N-representability conditions beyond T1 and T2: 5 electrons in 5 orbitals of the thioformyl radical with its C–H bond stretched to 1.60 Å

The thioformyl radical (CHS, SMILES [CH]=S), with its C–H bond stretched from 1.08 to 1.60 Å. Bond lengths in Å: C–S 1.56. We keep 5 electrons in 5 localized ROHF/6-31G* orbitals of the doublet, and freeze the other 18. Filled in the mean field: 1 = σ(C–H), 2 = π(C–S). Half filled: 3 = σ*(S–C–H). Empty: 4 = π*(C–S), 5 = σ*(C–H).

H = Σ h_pq E_pq + ½ Σ (pq|rs)(E_pq E_rs − δ_qr E_ps), where E_pq = a_p†a_q + b_p†b_q, and a and b annihilate up and down electrons. Our bounds are for this finite model, defined by these rounded integrals, with h_pq = h_qp, (pq|rs) = (qp|rs) = (rs|pq) and all others zero. All energies are in millihartree.
h11 = −2140, h22 = −1751, h33 = −1752, h44 = −1726, h55 = −1630, h13 = 121, h15 = −219, h24 = −246, h35 = −59
(11|11) = 558, (11|22) = 294, (11|33) = 417, (11|44) = 404, (11|55) = 504, (22|22) = 419, (22|33) = 320, (22|44) = 399, (22|55) = 307, (33|33) = 424, (33|44) = 393, (33|55) = 404, (44|44) = 478, (44|55) = 393, (55|55) = 517
(12|12) = 14, (13|13) = 82, (14|14) = 45, (15|15) = 113, (23|23) = 10, (24|24) = 109, (25|25) = 7, (34|34) = 26, (35|35) = 75, (45|45) = 18
(11|13) = −9, (11|15) = 62, (11|24) = 110, (11|35) = −46, (22|13) = −31, (22|15) = 53, (22|24) = −15, (22|35) = 51, (33|13) = −57, (33|15) = 34, (33|24) = 70, (33|35) = 17, (44|13) = −62, (44|15) = 91, (44|24) = 74, (44|35) = 46, (55|13) = 18, (55|15) = 31, (55|24) = 89, (55|35) = −39
(12|14) = 25, (12|23) = −6, (12|25) = 5, (12|34) = −12, (12|45) = 11, (13|15) = −52, (13|24) = −26, (13|35) = −46, (14|23) = −11, (14|25) = 10, (14|34) = −23, (14|45) = 19, (15|24) = 35, (15|35) = 50, (23|25) = 2, (23|34) = 10, (23|45) = −2, (24|35) = −5, (25|34) = −1, (25|45) = 8, (34|45) = −1

We want a narrow window on the energy E of the lowest doublet. What should we reach for if even the three-index conditions T1 and T2 aren't enough? The variational 2-RDM (two-electron reduced density matrix) lower bound, or bootstrap, is a semidefinite program. Its unknowns are the one- and two-body moments (expectation values), and it minimizes ⟨H⟩ under conditions that the true state meets. The moments that it finds, the minimizer, need not be those of any state. They can be taken real, and averaged over spin rotations and the changes of orbitals' signs that leave H unchanged. For an open shell, averaging over rotations makes the program smaller but the bound weaker. We start with the sum rules ⟨N⟩ = 5, ⟨E_pq N⟩ = 5⟨E_pq⟩ and ⟨S²⟩ = ¾, and with ⟨O†O⟩ ≥ 0 for every O that removes two electrons (the P condition), adds two (Q) or moves one (G). Once we have added the three-index conditions, we set a target for the gap. At each step we try several further conditions, and keep the cheapest that meets the target, or else the cheapest that gains at least two thirds as much as the best.

For orbital 1, say, α1 = a1†a1, β1 = b1†b1, α1′ = 1 − α1, n1 = E11, m1 = 2 − n1, S1 is its spin, and z1 and s1 project on zero and single occupation. A configuration lists the number of electrons in each orbital. The upper bound comes from a trial state, here the lowest doublet eigenvector, at −6082.050. Its main configurations, with their weights rounded down, are 22100 91.5%, 20120 3.0%, 02102 1.2%, 21110 0.90%, 12101 0.88%, 12002 0.49%. Numbers are computed in floating point unless they are called proved. Proved bounds are rounded outwards. Unproved energies and gains can be off by 1 in their last digit, as we round them so that they add up. Working uses the printed numbers, an expectation value given without working uses the unrounded moments, and a 0 may be a small number rounded.

P, Q and G give −6095.400, which leaves a gap of 13.350. We show a few of the moments, rounded, in units of 10⁻³. We mostly pick ones that differ a lot from the trial state's, or that a test below depends on.
moment | meaning | trial state | minimizer
z1 | σ(C–H) empty | 19 | 33
m1m2 | holes in σ(C–H) times holes in π(C–S) | 13 | 77
m1n4 | holes in σ(C–H) times electrons in π*(C–S) | 23 | 98
m1n5 | holes in σ(C–H) times electrons in σ*(C–H) | 86 | 119
S1·S4 | spin correlation of σ(C–H) and π*(C–S) | 1 | 5
E41² | a pair from σ(C–H) to π*(C–S) | −74 | −175
E51² | a pair from σ(C–H) to σ*(C–H) | −226 | −273
Against the trial state, the minimizer changes the terms of H that move no electrons by +12.58. Among the others, it saves most on moving a pair from σ(C–H) to σ*(C–H) (−5.38), then a pair from σ(C–H) to π*(C–S) (−4.54), then an electron from σ(C–H) to σ*(C–H) (−3.77).

Erdahl's T1 condition is ⟨O†O + OO†⟩ ≥ 0 for any sum O of products of three annihilators. The three-body terms cancel. T2 is like T1, but for products of a creator followed by two annihilators. The negative eigenvalues of the whole T1 matrix, over spin orbitals, add up to −381 in those units, with most weight on products of the orbitals 145 (20%), 135 (9%), 235 (7%) and 234 (7%). Those of T2 add up to −1653, led by 2†15 (6%), 1†24 (5%), 1†14 (5%) and 4†24 (4%).

To find the numbered tests, we scan thousands of simple inequalities at the minimizer, and pick a few that it breaks, favouring short ones with a large estimated gain.

(1) X = β4 + α5 − α1′ takes integer values, so X(X − 1) ≥ 0.
⟨½X(X − 1)⟩ = ⟨α1′ − α1′β4 − α1′α5 + β4α5⟩ = 37 − 26 − 29 + 11 = −7, which is impossible. The trial state gives 7.5.

(2) W = S1·S3 − 3 S1·S4 vanishes unless σ(C–H) has an unpaired electron. If only orbital 3 has one too, W ≥ −¾, and if only 4 has, W ≥ −¾. If both have, W is −½ in the quartet and ½ ± ½√13 in the doublets. So, rounding down, W ≥ −(11/8) s1.
⟨(11/8) s1 + S1·S3 − 3 S1·S4⟩ = (11/8)(8) + (−11) − 3(5) = −15, which is impossible. The trial state gives 24.3.

T2′ extends T2 by letting each of its two squares add its own single annihilators, on any of the same orbitals, to O.
Adding all of T1, which costs 875, leaves 2.383. Adding all of T2′ as well, which costs 10455, leaves 0.391.

Step 1. Together they give −6082.441, which leaves a gap of 0.391. We set a target of 0.015. The unit is now 10⁻⁴.
moment | meaning | trial state | minimizer
n4 | electrons in π*(C–S) | 882 | 909
s3 | σ*(S–C–H) singly occupied | 9835 | 9814
S2·S3 | spin correlation of π(C–S) and σ*(S–C–H) | −68 | −78
E31 | an electron from σ(C–H) to σ*(S–C–H) | 227 | 230
E42² | a pair from π(C–S) to π*(C–S) | −3459 | −3476
Against the trial state, the minimizer changes the terms of H that move no electrons by +1.15. Among the others, it saves most on moving an electron from σ(C–H) to σ*(S–C–H) (−0.27), then a pair from π(C–S) to π*(C–S) (−0.18), then two electrons from σ(C–H) and π(C–S) to π*(C–S) and σ*(C–H) (−0.18).

We can ask that a few orbitals have a positive reduced density matrix, with only the electron numbers and spins that the other orbitals can complete. Its higher moments are new unknowns, shared with any other condition on those orbitals. Three-positivity is ⟨O†O⟩ ≥ 0 for every O with terms of degree one and three, with the three-body moments as new unknowns.
A condition's cost is its number of Lagrange multipliers: one for an equation or inequality, and r(r + 1)/2 for each spin block with r rows, which makes 1000 for P, Q and G. Its least eigenvalue is that of its matrix at the current minimizer, in the moments' units, with a row for each distinct product of operators. Its gain is the rise in the bound when we add it and solve again. A density matrix has a row for each allowed state. Higher moments are chosen to make the least eigenvalue as large as possible, even where kept conditions share them.
To search for good orbitals for a type and size of condition, we find its least eigenvalue on up to 20 sets, and try those where it is lowest.
condition | cost | least eigenvalue | gain
density matrix of {1,3,5} | 103 | −0.10 | 0.005
density matrix of {1,2,3,4} | 750 | −0.16 | 0.072
density matrix of {1,2,3,5} | 750 | −0.11 | 0.093
density matrix of {1,3,4,5} | 750 | −0.11 | 0.100
density matrices of all triples | 1030 | −0.13 | 0.019
three-positivity on {1,2,3,4} | 5732 | −1.1 | 0.006
We keep the density matrix of {1,3,4,5}, and the gap falls to 0.291.

Step 2.
moment | meaning | trial state | minimizer
s3 | σ*(S–C–H) singly occupied | 9835 | 9820
S2·S3 | spin correlation of π(C–S) and σ*(S–C–H) | −68 | −79
S3·S5 | spin correlation of σ*(S–C–H) and σ*(C–H) | −25 | −31
E31E42 | electrons from σ(C–H) to σ*(S–C–H) and from π(C–S) to π*(C–S) | 523 | 571
E51E42 | electrons from σ(C–H) to σ*(C–H) and from π(C–S) to π*(C–S) | −902 | −928

The Brillouin conditions are ⟨[H, E_pq]⟩ = 0, which holds in any eigenstate.
condition | cost | least eigenvalue | gain
Brillouin conditions | 10 | – | 0.000
density matrix of {2,4,5} | 103 | 0 | 0.000
density matrix of {1,2,3,4} | 750 | −0.12 | 0.066
density matrix of {1,2,3,5} | 750 | −0.04 | 0.015
density matrix of {1,2,4,5} | 750 | −0.05 | 0.087
density matrix of {2,3,4,5} | 750 | −0.12 | 0.047
three-positivity on {1,2,3,4} | 5732 | −0.49 | 0.004
The last addition has cut the gain of the density matrix of {1,2,3,5} from 0.093 to 0.015. We keep the density matrix of {1,2,4,5}, and the gap falls to 0.204.

Step 3. The unit is now 10⁻⁵.
moment | meaning | trial state | minimizer
m2 | holes in π(C–S) | 8193 | 8322
S2·S3 | spin correlation of π(C–S) and σ*(S–C–H) | −684 | −747
S3·S5 | spin correlation of σ*(S–C–H) and σ*(C–H) | −252 | −286
E42² | a pair from π(C–S) to π*(C–S) | −34593 | −34692
E31E42 | electrons from σ(C–H) to σ*(S–C–H) and from π(C–S) to π*(C–S) | 5234 | 5869

condition | cost | least eigenvalue | gain
density matrix of {2,3,4} | 103 | 0.34 | 0.000
density matrix of {1,2,3,4} | 750 | −0.95 | 0.124
density matrix of {1,2,3,5} | 750 | −0.17 | 0.028
density matrix of {2,3,4,5} | 750 | −0.32 | 0.043
three-positivity on {2,3,4,5} | 5732 | 0.91 | 0.000
The last addition has raised the gain of the density matrix of {1,2,3,4} from 0.066 to 0.124. We keep the density matrix of {1,2,3,4}, and the gap falls to 0.080.

Step 4.
moment | meaning | trial state | minimizer
s3 | σ*(S–C–H) singly occupied | 98353 | 98329
S3·S4 | spin correlation of σ*(S–C–H) and π*(C–S) | 136 | 144
S3·S5 | spin correlation of σ*(S–C–H) and σ*(C–H) | −252 | −269
E31E42 | electrons from σ(C–H) to σ*(S–C–H) and from π(C–S) to π*(C–S) | 5234 | 5466
E41E52 | electrons from σ(C–H) to π*(C–S) and from π(C–S) to σ*(C–H) | −2653 | −2443
Against the trial state, the minimizer changes the terms of H that move no electrons by +0.166. Among the others, it saves most on moving two electrons from σ(C–H) and π(C–S) to σ*(S–C–H) and π*(C–S) (−0.084), then two electrons from σ(C–H) and π(C–S) to π*(C–S) and σ*(C–H) (−0.083), then an electron from σ(C–H) to σ*(C–H) (−0.080).

condition | cost | least eigenvalue | gain
density matrix of {2,3,5} | 103 | 5.7 | 0.000
density matrix of {1,2,3,5} | 750 | −0.10 | 0.039
density matrix of {2,3,4,5} | 750 | 0.02 | 0.043
three-positivity on {2,3,4,5} | 5732 | 1.3 | 0.000
The last addition has raised the gain of the density matrix of {1,2,3,5} from 0.028 to 0.039. We keep the density matrix of {2,3,4,5}, and the gap falls to 0.037.

We stop here, at our limit of four steps.

These four additions cost 3000, and fall short of the target. Leaving out each addition in turn would lose 0.213, 0.159, 0.124 and 0.043. With our additions but without T2′, the gap would be 0.085. For the member of the multiplet with Sz = S, which S₊ annihilates, instead of the average over rotations, P, Q, G, T1 and T2′ alone would leave 0.033.

For the conditions that we kept, the Lagrange multipliers write H as a constant plus terms with nonnegative expectation values (a sum-of-squares certificate, too long to print). Rounding them and the trial state, checking in exact arithmetic and rounding the result outwards proves −6082.088 ≤ E ≤ −6082.049.
Evaluating the certificate in the trial state shows where the remaining gap is, rounded so as to add up: 0.020 in G, 0.001 in all of T1, 0.013 in all of T2′, 0.001 in the density matrix of {1,3,4,5}, 0.001 in the density matrix of {1,2,4,5} and 0.001 in the density matrix of {1,2,3,4}. The other conditions have under 0.001 each.